Quantum Max Cut on a tree with 9 vertices

On 9 qubits, hᵢⱼ = (1 − SWAPᵢⱼ)/2 projects on a singlet. Bound the top eigenvalue λ of Σ hᵢⱼ over the 8 edges 1–2, 2–3, 2–7, 3–4, 4–5, 5–6, 7–8, 8–9.

Bounds are rounded outwards (lower ones down, upper ones up). Percentages come from the printed bounds, and the share of λ that the matching achieves is rounded down.

Any state's score bounds λ from below. A maximum cut, {1,3,5,7,9} | {2,4,6,8}, takes every edge, and scores 8/2 as a product state. Singlets on the matching 2–7, 3–4, 5–6, 8–9 leave 1/4 on the other edges, and score 4 + 4/4 = 5.

From above, a star of d edges has Σh ≤ (d+1)/2, so the positive parts of 2⟨h⟩ − 1 form a fractional matching. Its dual, yᵢ + yⱼ ≥ 1 with y = 1 on {2,3,5,8} (0 elsewhere), gives λ ≤ (8 + 4)/2 = 6.

Squares of Hermitian operators are nonnegative, and expand by h² = h and {hᵢⱼ, hᵢₖ} = (hᵢⱼ + hᵢₖ − hⱼₖ)/2.
  (9 − 5(h₁₂ + h₂₇) − 3h₂₃)² = 81 − 45(h₁₂ + h₂₇) − 30h₂₃ − 7.5(h₁₃ + h₃₇) − 12.5h₁₇, weight 21
  (4 − 2h₂₃ − 3h₃₄)² = 16 − 9h₂₃ − 12h₃₄ − 3h₂₄, weight 35
  (6 − 5h₃₄ − 3h₄₅)² = 36 − 27.5h₃₄ − 19.5h₄₅ − 7.5h₃₅, weight 19
  (7 − 3h₄₅ − 6h₅₆)² = 49 − 24h₄₅ − 39h₅₆ − 9h₄₆, weight 24
  (3 − 2(h₇₈ + h₈₉))² = 9 − 6(h₇₈ + h₈₉) − 2h₇₉, weight 157
The weighted sum is ≥ 0, with constant 21×81 + 35×16 + 19×36 + 24×49 + 157×9 = 5534. Dropping non-edges, each coefficient of −h should reach 945:
  1–2: 21×45 = 945
  2–3: 21×30 + 35×9 = 945
  2–7: 21×45 = 945
  3–4: 35×12 + 19×27.5 = 942.5, short by 2.5
  4–5: 19×19.5 + 24×24 = 946.5
  5–6: 24×39 = 936, short by 9
  7–8: 157×6 = 942, short by 3
  8–9: 157×6 = 942, short by 3
Since h ≤ 1, λ ≤ (5534 + 17.5)/945 < 5.8747.

Diagonalization certifies 5.66297 ≤ λ ≤ 5.66298. Measured from the lower end, the stars are 6.0% off and these squares 3.7%. At level k of a hierarchy, a semidefinite program finds the best sum of squares of degree-k polynomials in Paulis or swaps:
  Pauli level 1 (36 moments): λ ≤ 8.0001, 41% off
  swap level 1 (414 moments): λ ≤ 5.6819, 0.33% off
  Pauli level 2 (414 moments, 0.2 s): λ ≤ 5.6664, 0.061% off
  swap level 1 plus products of two edges (662 moments, 0.2 s): λ ≤ 5.66303, 0.0011% off

Uncertified ⟨h⟩ at swap level 1 (in brackets, the top eigenstate): 0.77 (0.78) on 1–2, 0.52 (0.50) on 2–3, 0.62 (0.61) on 2–7, 0.86 (0.86) on 3–4, 0.54 (0.53) on 4–5, 0.91 (0.92) on 5–6, 0.65 (0.64) on 7–8, 0.81 (0.83) on 8–9.

Total spin 9/2 scores 0. For each lower total spin S, the top eigenvalue, and its bound from swap level 1 with ⟨hS²⟩ = S(S+1)⟨h⟩ imposed:
  S = 7/2, irrep [8,1], dimension 9 − 1 = 8: 2.185; bound 2.185
  S = 5/2, irrep [7,2], dimension 36 − 9 = 27: 3.834; bound 3.968
  S = 3/2, irrep [6,3], dimension 84 − 36 = 48: 5.157; bound 5.253
  S = 1/2, irrep [5,4], dimension 126 − 84 = 42: 5.663; bound 5.681
Only S = 1/2 has a bound reaching λ.

By the printed squares alone, the matching achieves 5/5.8747 ≥ 85.1% of λ.